Onsager's bound for 73 ions in a round harmonic trap

73 classical point ions move in three dimensions: 40 of kind A (charge q = 1), 30 of kind B (charge q = 3) and 3 of kind C (charge q = 6). A pair at distance r has the energy qq′/r, and the trap gives each particle qρ²/2, where ρ is its distance from the centre. Enclose the lowest energy E₀.

Bounds are rounded outwards (lower ones down, upper ones up). Gaps come from the printed bounds, and shares of the gap are rounded so that they add up.

Onsager's idea is to smear each charge over a ball of radius a. By Newton's theorem that can only lower the repulsions, and it adds the self-energy 3q²/(5a). The result is a charged fluid, whose energy is convex in its density, so it can't lie below the fluid's equilibrium.

The fluid. A layer that encloses the charge y balances at ρ³ = y, and adds (3/2)(y²)^(1/3) per unit charge, whose integral is 0.9(y⁵)^(1/3). Here y runs from 0 to 148, so ρ runs from 0 to 5.2896 and the energy is 3726.88.

Smearing also raises a particle's trap energy by (3/10)qa². The two costs are least at a³ = q, when the ball has the fluid's density, and then total 0.9q²/a. The table uses the unrounded a.
kind | a | cost each | cost in all
A | 1 | 0.9 | 36.00
B | 1.4422 | 5.61623 | 168.49
C | 1.8171 | 17.83041 | 53.49
Subtracting 257.98 gives E₀ ≥ 3468.90.

The best of 300 numerical descents gives 3468.90 ≤ E₀ ≤ 3471.75. Its particles lie at these ρ:
kind | fluid | crystal | 2a | median distance to the nearest particle of any kind
A | 0.00–5.29 | 1 at 0.46, 1 at 1.47, 6 at 2.27–3.19, 32 at 4.57–4.67 | 2.00 | 1.69
B | 0.00–5.29 | 8 at 1.84–2.62, 22 at 4.13–4.29 | 2.88 | 2.08
C | 0.00–5.29 | 3 at 3.86–3.91 | 3.63 | 2.42

Overlapping balls account for 12.9% of the gap (uncertified, from unrounded values): 38 AA pairs within 2.00, the closest at 1.58 (0.9%); 134 AB pairs within 2.44, the closest at 1.93 (4.8%); 20 AC pairs within 2.82, the closest at 2.37 (1.0%); 72 BB pairs within 2.88, the closest at 2.37 (4.4%) and 17 BC pairs within 3.26, the closest at 2.75 (1.8%). The rest is the smeared crystal's energy above the fluid's. Relative to the correlation energy, 255.1, by which the crystal undercuts the 3726.88 of the fluid, the gap is 1.1%. Other shapes, each at its best size, do no better:
smearing | lower bound | gap
hollow spheres | 3456.0 | 6.2%
Gaussian clouds | 3460.1 | 4.6%
balls of one radius, 1.414 | 3460.7 | 4.3%

By the virial theorem the trap holds a third of E₀, so in any ground state its energy is between 1156.30 and 1157.25.